Certified bond orders and charges of the dianion of 2,7-naphthoquinodimethane in the Hubbard model

The neutral parent is C₁₂H₁₀, with the SMILES [CH2]c1ccc2ccc([CH2])cc2c1. Its 12 carbons, numbered in that order, have one π orbital each, and the 13 bonds are 1–2–…–9, 10–11–12, 2–12, 5–11 and 8–10. The Hamiltonian is H = −t Σ hᵢⱼ + U Σ nᵢ↑nᵢ↓, where hᵢⱼ = Σσ (c†ᵢσ cⱼσ + h.c.) hops along a bond. Here t = 1 and U = 2, so energies are in units of t.

Consider the lowest state of this finite lattice model with 14 π electrons and total spin S = Sᶻ = 0, or the equal mixture if there are several. We bound its expectation values of 12 local operators X, such as h₃₄, n₁, n₄↑n₄↓ and S₃·S₄. A bond's order is ⟨hᵢⱼ⟩/2.

Bounds are rounded outwards (lower ones down, upper ones up). Ratios and percentages come from the printed numbers.

The Hückel levels are ±2.358, ±1.848, ±1.414, ±1.199, ±0.765 and 0 (twice), so 14 free electrons close a shell below a gap of 0.765. A Lanczos vector of spin 0 over 627,264 determinants shows that the lowest singlet has ⟨H⟩ ≤ −7.5820, against −6.8625 for the best determinant found, a correlation energy of 0.7195. So that singlet's ⟨X⟩ lies between the least and greatest values over all moments that obey its ceiling on ⟨H⟩, make ⟨A†B⟩ a positive semidefinite matrix, and have ⟨A†Z⟩ = 0 for Z = Σnᵢ − 14 and the total Sᶻ and S⁺. They are also invariant under spin rotations and the symmetry (1↔9, 2↔8, 3↔7, 4↔6, 10↔12). A and B run over 1, cᵢσ, nᵢ, nᵢ↑nᵢ↓, cᵢ↑cᵢ↓ and the spins Sᵢ and the families below, together with adjoints, spin-rotated images and i ↔ j.

level | added | moments | ⟨H⟩ ≥ | room under the ceiling | room/correlation energy | seconds for all X
1 | nᵢ↓cᵢ↑ on the 12 atoms | 364 | −8.1203 | 0.5383 | 75% | 3.1
2 | Sᶻᵢcⱼ↑ + S⁻ᵢcⱼ↓ on the 13 bonds | 778 | −7.8275 | 0.2455 | 34% | 11
3 | Sᶻᵢcₖ↑ + S⁻ᵢcₖ↓ on the 18 pairs i, k two bonds apart | 1784 | −7.7335 | 0.1515 | 21% | 79
4 | stationarity conditions, ⟨[H, A†B]⟩ = 0, true of any eigenstate, for A and B of the form cᵢ↑ or nᵢ↓cᵢ↑ | 1878 | −7.7319 | 0.1499 | 21% | 110

Each end of each interval on ⟨X⟩ has its own verified certificate.

X | free electrons | level 1 | level 2 | level 3 | level 4 | symmetry-averaged trial state
h₁₂ | 1.296 | [0.64, 1.73] | [0.91, 1.61] | [1.003, 1.557] | [1.098, 1.450] | 1.341
h₂₃ | 0.962 | [0.26, 1.45] | [0.49, 1.30] | [0.566, 1.199] | [0.696, 1.066] | 0.867
h₂,₁₂ | 1.098 | [0.34, 1.49] | [0.57, 1.33] | [0.670, 1.256] | [0.793, 1.117] | 0.974
h₃₄ | 1.503 | [0.64, 1.75] | [0.92, 1.67] | [1.059, 1.621] | [1.132, 1.538] | 1.417
h₄₅ | 1.088 | [0.44, 1.37] | [0.68, 1.30] | [0.763, 1.251] | [0.852, 1.167] | 1.033
h₃₄ − h₂₃ | 0.541 | [−0.64, 1.31] | [−0.25, 1.06] | [−0.041, 0.962] | [0.144, 0.758] | 0.550
n₁ | 1.531 | [0.86, 1.72] | [1.00, 1.61] | [1.070, 1.548] | [1.144, 1.456] | 1.330
n₄ | 1.000 | [0.78, 1.54] | [0.85, 1.36] | [0.900, 1.291] | [1.012, 1.201] | 1.073
n₁↑n₁↓ | 0.586 | [0.00, 0.73] | [0.10, 0.62] | [0.151, 0.568] | [0.189, 0.507] | 0.377
n₄↑n₄↓ | 0.250 | [0.04, 0.56] | [0.08, 0.42] | [0.110, 0.367] | [0.146, 0.320] | 0.222
S₂·S₃ | −0.087 | [−0.61, 0.61] | [−0.30, 0.04] | [−0.240, 0.003] | [−0.224, −0.007] | −0.098
S₃·S₄ | −0.212 | [−0.64, 0.64] | [−0.47, −0.07] | [−0.423, −0.134] | [−0.406, −0.152] | −0.299

Level 3 proves that atom 1 has a negative π charge. Level 4 proves that bond 3–4 has a higher order than 2–3 and that atom 4 has a negative π charge. No level proves that the interaction lowers ⟨n₄↑n₄↓⟩ or that the interaction lowers ⟨S₃·S₄⟩, as in the trial state. Subtracting level 4's intervals of h₃₄ and h₂₃ would give [0.066, 0.842], 1.26 times as wide as bounding the difference itself. Stationarity narrows the intervals by 11% for S₂·S₃ up to 52% for n₄.

A worse trial state raises the ceiling. At level 3 the interval for h₂₃ then grows like this:

ceiling raised by | room | interval | width/√room
0 | 0.1515 | [0.566, 1.199] | 1.6
0.2 | 0.3515 | [0.388, 1.347] | 1.6
0.5 | 0.6515 | [0.195, 1.491] | 1.6
2 | 2.1515 | [−0.432, 1.842] | 1.6

From the first row to the third, the width goes as the room to the power 0.49, near the ½ expected if the least energy at fixed ⟨X⟩ is quadratic in ⟨X⟩.